Kambe's coupling scheme for a Heisenberg magnet on two tetrahedra that share an edge

Site i has spin sᵢ and spin vector Sᵢ (ħ = 1). Find the lowest eigenvalue E₀, and the fields h at which the magnetization jumps when −hΣᵢ Sᵢᶻ is added, for
  (a) H = 5S₁·S₂ + 4S₁·S₅ + S₁·S₆ + 4S₂·S₅ + S₂·S₆ + S₃·S₄ + 4S₃·S₅ + S₃·S₆ + 4S₄·S₅ + S₄·S₆ + S₅·S₆, with all spins 1/2
  (b) H = S₁·S₂ + 5S₁·S₅ + 2S₁·S₆ + 5S₂·S₅ + 2S₂·S₆ + 5S₃·S₄ + 5S₃·S₅ + 2S₃·S₆ + 5S₄·S₅ + 2S₄·S₆ + 2S₅·S₆, with all spins 1/2
  (c) H = 2S₁·S₂ + S₁·S₅ + 3S₁·S₆ + S₂·S₅ + 3S₂·S₆ − S₃·S₄ + S₃·S₅ + 3S₃·S₆ + S₄·S₅ + 3S₄·S₆ + 3S₅·S₆, with all spins 1
  (d) H = S₁·S₂ + 3S₁·S₅ + S₁·S₆ + 3S₂·S₅ + S₂·S₆ + S₃·S₄ + 3S₃·S₅ + S₃·S₆ + 3S₄·S₅ + S₄·S₆ + S₅·S₆, with all spins 1

(a) Let A = S₁ + S₂, B = S₃ + S₄, C = A + B, D = C + S₅, S = D + S₆. Then
  H = 5S₁·S₂ + S₃·S₄ + 4C·S₅ + D·S₆ = (5/2)A² + (1/2)B² − 2C² + (3/2)D² + (1/2)S² − 51/8.
These squares commute, a group of spin p has the square p(p + 1), and only the triangle rule ties their spins. For each spin of each group, keep the least sum of the terms within it, with the spins of its two parts that reach it:
  For A, spin 0 gives 0; 1 gives 5
  For B, spin 0 gives 0; 1 gives 1
  For C, spin 0 from (0, 0) gives 0; 1 from (0, 1) gives 1 − 4 = −3; 2 from (1, 1) gives 5 + 1 − 12 = −6
  For D, spin 1/2 from (1, 1/2) gives −3 + 9/8 = −15/8; 3/2 from (2, 1/2) gives −6 + 45/8 = −3/8; 5/2 from (2, 1/2) gives −6 + 105/8 = 57/8
  For S, spin 0 from (1/2, 1/2) gives −15/8; 1 from (1/2, 1/2) gives −15/8 + 1 = −7/8; 2 from (3/2, 1/2) gives −3/8 + 3 = 21/8; 3 from (5/2, 1/2) gives 57/8 + 6 = 105/8

So E₀ = −15/8 − 51/8 = −33/4, at total spin 0. Minimizing each square separately would give −69/4, 109% too low. The slopes of the lower convex hull of the last line are the fields: the magnetization jumps to 1 at h = 1, to 2 at h = 7/2 and to 3 at h = 21/2.

(b) With the same groups,
  H = S₁·S₂ + 5S₃·S₄ + 5C·S₅ + 2D·S₆ = (1/2)A² + (5/2)B² − (5/2)C² + (3/2)D² + S² − 57/8.
The least partial sums are
  For A, spin 0 gives 0; 1 gives 1
  For B, spin 0 gives 0; 1 gives 5
  For C, spin 0 from (0, 0) gives 0; 1 from (1, 0) gives 1 − 5 = −4; 2 from (1, 1) gives 1 + 5 − 15 = −9
  For D, spin 1/2 from (1, 1/2) gives −4 + 9/8 = −23/8; 3/2 from (2, 1/2) gives −9 + 45/8 = −27/8; 5/2 from (2, 1/2) gives −9 + 105/8 = 33/8
  For S, spin 0 from (1/2, 1/2) gives −23/8; 1 from (3/2, 1/2) gives −27/8 + 2 = −11/8; 2 from (3/2, 1/2) gives −27/8 + 6 = 21/8; 3 from (5/2, 1/2) gives 33/8 + 12 = 129/8

So E₀ = −23/8 − 57/8 = −10, at total spin 0. Minimizing each square separately would give −21, 110% too low. The magnetization jumps to 1 at h = 3/2, to 2 at h = 4 and to 3 at h = 27/2.

(c) With the same groups,
  H = 2S₁·S₂ − S₃·S₄ + C·S₅ + 3D·S₆ = A² − (1/2)B² − (1/2)C² − D² + (3/2)S² − 6.
The least partial sums are
  For A, spin 0 gives 0; 1 gives 2; 2 gives 6
  For B, spin 0 gives 0; 1 gives −1; 2 gives −3
  For C, spin 0 from (0, 0) gives 0; 1 from (0, 1) gives −1 − 1 = −2; 2 from (0, 2) gives −3 − 3 = −6; 3 from (1, 2) gives 2 − 3 − 6 = −7; 4 from (2, 2) gives 6 − 3 − 10 = −7
  For D, spin 0 from (1, 1) gives −2; 1 from (2, 1) gives −6 − 2 = −8; 2 from (3, 1) gives −7 − 6 = −13; 3 from (3, 1) gives −7 − 12 = −19; 4 from (3, 1) gives −7 − 20 = −27; 5 from (4, 1) gives −7 − 30 = −37
  For S, spin 0 from (1, 1) gives −8; 1 from (2, 1) gives −13 + 3 = −10; 2 from (3, 1) gives −19 + 9 = −10; 3 from (4, 1) gives −27 + 18 = −9; 4 from (5, 1) gives −37 + 30 = −7; 5 from (5, 1) gives −37 + 45 = 8; 6 from (5, 1) gives −37 + 63 = 26

So E₀ = −10 − 6 = −16, at total spin 1 or 2. Minimizing each square separately would give −49, 206% too low. The magnetization jumps to 3 at h = 1, to 4 at h = 2, to 5 at h = 15 and to 6 at h = 18.

(d) With the same groups,
  H = S₁·S₂ + S₃·S₄ + 3C·S₅ + D·S₆ = (1/2)A² + (1/2)B² − (3/2)C² + D² + (1/2)S² − 8.
The least partial sums are
  For A, spin 0 gives 0; 1 gives 1; 2 gives 3
  For B, spin 0 gives 0; 1 gives 1; 2 gives 3
  For C, spin 0 from (0, 0) gives 0; 1 from (0, 1) gives 1 − 3 = −2; 2 from (1, 1) gives 1 + 1 − 9 = −7; 3 from (1, 2) gives 1 + 3 − 18 = −14; 4 from (2, 2) gives 3 + 3 − 30 = −24
  For D, spin 0 from (1, 1) gives −2; 1 from (2, 1) gives −7 + 2 = −5; 2 from (3, 1) gives −14 + 6 = −8; 3 from (4, 1) gives −24 + 12 = −12; 4 from (4, 1) gives −24 + 20 = −4; 5 from (4, 1) gives −24 + 30 = 6
  For S, spin 0 from (1, 1) gives −5; 1 from (2, 1) gives −8 + 1 = −7; 2 from (3, 1) gives −12 + 3 = −9; 3 from (3, 1) gives −12 + 6 = −6; 4 from (3, 1) gives −12 + 10 = −2; 5 from (4, 1) gives −4 + 15 = 11; 6 from (5, 1) gives 6 + 21 = 27

So E₀ = −9 − 8 = −17, at total spin 2. Minimizing each square separately would give −38, 124% too low. The magnetization jumps to 3 at h = 3, to 4 at h = 4, to 5 at h = 13 and to 6 at h = 16.